Lower bounds from smaller clusters, for charges (+2, −1, −2, −2, +3) of masses (3, 3, 3, 3, 1) in a plane

Five point charges move in a continuous plane, with H = Σ pᵢ²/2mᵢ + Σᵢ<ⱼ qᵢqⱼ/rᵢⱼ and ħ = 1. Particles 1 to 5 have charges +2, −1, −2, −2, +3 and masses 3, 3, 3, 3, 1. E is the bottom of the spectrum, at zero total momentum, with identical particles symmetric in space. Labels such as 12 name groups of particles. Bound E by splitting H.

Bounds are rounded outwards (lower ones down, upper ones up), with each ν in the sums over pairs rounded down. Gaps, and percentages of them, come from the printed numbers.

If H is split into pieces, E is at least the sum of their ground energies. An attraction −g/r with kinetic energy νk²/2, where the momentum k is conjugate to the separation, has the ground energy −2g²/ν. An isolated pair has ν = 1/mᵢ + 1/mⱼ:
attracting pairs | g | ν | energy alone
12 | 2 | 2/3 | −12
13, 14 | 4 | 2/3 | −48
25 | 3 | 4/3 | −13.5
35, 45 | 6 | 4/3 | −54

Drop the repulsions (15, 23, 24, 34) and divide each particle's kinetic energy equally among its attractions. Rounded down, the pairs get ν₁₂ = ν₁₃ = ν₁₄ = 5/18; ν₂₅ = ν₃₅ = ν₄₅ = 0.5, so E ≥ −2[4/(5/18) + 2 × 16/(5/18) + 9/0.5 + 2 × 36/0.5] = −583.20. Better, particle 1 gives 0.06 to 12, 0.47 to 13 and 0.47 to 14; 2 gives 0.5 to 12 and 0.5 to 25; 3 gives 0.65 to 13 and 0.35 to 35; 4 gives 0.65 to 14 and 0.35 to 45; 5 gives 0.11 to 25, 0.45 to 35 and 0.44 to 45. Then ν₁₂ = 0.1866; ν₁₃ = ν₁₄ = 0.3733; ν₂₅ = 0.2766; ν₃₅ = 17/30; ν₄₅ = 0.5566, and E ≥ −2[4/0.1866 + 2 × 16/0.3733 + 9/0.2766 + 36/(17/30) + 36/0.5566] ≥ −535.81.

At zero total momentum p₁ can be eliminated, and any combination Σcₙpₙ with cⱼ − cᵢ = 1 (and c₁ = 0) is conjugate to the separation of i and j. A semidefinite program picks
k₁₂ = p₂ + 0.25p₃ + 0.25p₄ + 0.33p₅, ν₁₂ = 0.316
k₁₃ = 0.43p₂ + p₃ + 0.39p₄ + 0.58p₅, ν₁₃ = 0.478
k₁₄ = 0.43p₂ + 0.39p₃ + p₄ + 0.58p₅, ν₁₄ = 0.478
k₂₅ = −0.54p₂ + 0.07p₃ + 0.07p₄ + 0.46p₅, ν₂₅ = 0.53
k₃₅ = 0.1p₂ − 0.29p₃ + 0.13p₄ + 0.71p₅, ν₃₅ = 0.856
k₄₅ = 0.1p₂ + 0.13p₃ − 0.29p₄ + 0.71p₅, ν₄₅ = 0.856
To three decimals, Σνk² is 0.664p₂² + 0.66p₃² + 0.66p₄² + 1.331p₅² + 0.662p₂·p₃ + 0.662p₂·p₄ + 0.665p₂·p₅ + 0.661p₃·p₄ + 0.663p₃·p₅ + 0.663p₄·p₅, and twice the kinetic energy is 0.667p₂² + 0.667p₃² + 0.667p₄² + 1.333p₅² + 0.667p₂·p₃ + 0.667p₂·p₄ + 0.667p₂·p₅ + 0.667p₃·p₄ + 0.667p₃·p₅ + 0.667p₄·p₅. Unrounded, the latter minus the former is positive semidefinite. So E ≥ −2[4/0.316 + 2 × 16/0.478 + 9/0.53 + 2 × 36/0.856] ≥ −361.40.

A triple can also keep part of a repulsion. Each takes a positive part of the kinetic form, which fixes its three ν (rounded here, with their shares of the isolated values; the rest of each is spent in triples that lack that pair). Its energy is at least inf (hφ)/φ for its Hamiltonian h and any φ > 0 (Barta). Here log φ is a polynomial of 255 terms in compactified distances, and Bernstein expansions verify the infimum. With optimized shares:
123 (and likewise 124): potential −0.97/r₁₂ − 0.56/r₁₃ + 0.84/r₂₃, with ν₁₂ = 0.20622 (31%), ν₁₃ = 0.08653 (13%), ν₂₃ = 0.05270 (7.9%). Its pair 12 alone would have −9.125, and the triple is above −9.303.
134: potential −1.36/r₁₃ − 1.36/r₁₄ + 1.68/r₃₄, with ν₁₃ = 0.2105 (32%), ν₁₄ = 0.2105 (32%), ν₃₄ = 0.0346 (5.2%). Its pair 13 alone would have −17.57, and the triple is above −18.949.
125: potential −0.06/r₁₂ − 0.09/r₂₅ + 0.06/r₁₅, with ν₁₂ = 0.01649 (2.5%), ν₂₅ = 0.02540 (1.9%), ν₁₅ = 0.00295 (0.22%). Its pair 25 alone would have −0.638, and the triple is above −0.826, by a smaller φ of 71 terms.
135 (and likewise 145): potential −2.08/r₁₃ − 2.82/r₃₅ + 2.97/r₁₅, with ν₁₃ = 0.3090 (46%), ν₃₅ = 0.4997 (37%), ν₁₅ = 0.1042 (7.8%). Its pair 35 alone would have −31.83, and the triple is above −32.423.
235 (and likewise 245): potential −1.455/r₂₅ − 0.78/r₃₅ + 1.16/r₂₃, with ν₂₅ = 0.3736 (28%), ν₃₅ = 0.1556 (12%), ν₂₃ = 0.0685 (10%). Its pair 25 alone would have −11.33, and the triple is above −11.546.
345: potential −2.4/r₃₅ − 2.4/r₄₅ + 2.32/r₃₄, with ν₃₅ = 0.5096 (38%), ν₄₅ = 0.5096 (38%), ν₃₄ = 0.0407 (6.1%). Its pair 35 alone would have −22.61, and the triple is above −29.307.
So E ≥ −2 × 9.303 − 18.949 − 0.826 − 2 × 32.423 − 2 × 11.546 − 29.307 ≥ −155.63.

From above, 300 correlated Gaussians give E ≤ −117.78, in ball arithmetic. Relative to that energy:
pieces | E ≥ | gap | seconds
pairs, equal shares | −583.20 | 395% | –
pairs, tuned shares | −535.81 | 355% | –
pairs, mixed momenta | −361.40 | 207% | 0.05
triples | −155.63 | 32% | 400
Thus −155.63 ≤ E ≤ −117.78, from the row for triples. Triples close 84% of the gap that pairs leave.

The rest is uncertified. The triples' own trial energies add up to −153.28, so up to about 6.2% of their gap comes from bounding them, and the rest from the splitting. With the repulsions dropped, the best triples would give about −342. In the Gaussian state the repulsion is 52.6 (15), 26.3 (23, 24) and 38.8 (34), or 48% of the pairs' gap of 243.62. Each triple's mean in that state exceeds its bound. The last column is the loss, relative to |E|, of the best splitting without that triple and its copies.
triple | mean | excess, over all copies | loss without it
123 (×2) | −6.375 | 5.856 | 4.3%
134 | −15.225 | 3.724 | 4.1%
125 | −0.338 | 0.488 | under 0.5%
135 (×2) | −25.684 | 13.478 | 43%
235 (×2) | −7.501 | 8.090 | 12%
345 | −23.102 | 6.205 | 14%

The relaxations' optimal ⟨1/r⟩, beside the Gaussian state's:
pairs | coupling | pairs' optimum | triples' optimum | Gaussians
12 | −2 | 25.3 | 13 | 7.91
13, 14 | −4 | 33.5 | 18 | 17.3
15 | +6 | dropped | 6.5 | 8.76
23, 24 | +2 | dropped | 6.0 | 6.57
25 | −3 | 22.6 | 12 | 7.70
34 | +4 | dropped | 7.5 | 9.69
35, 45 | −6 | 28.0 | 16 | 14.6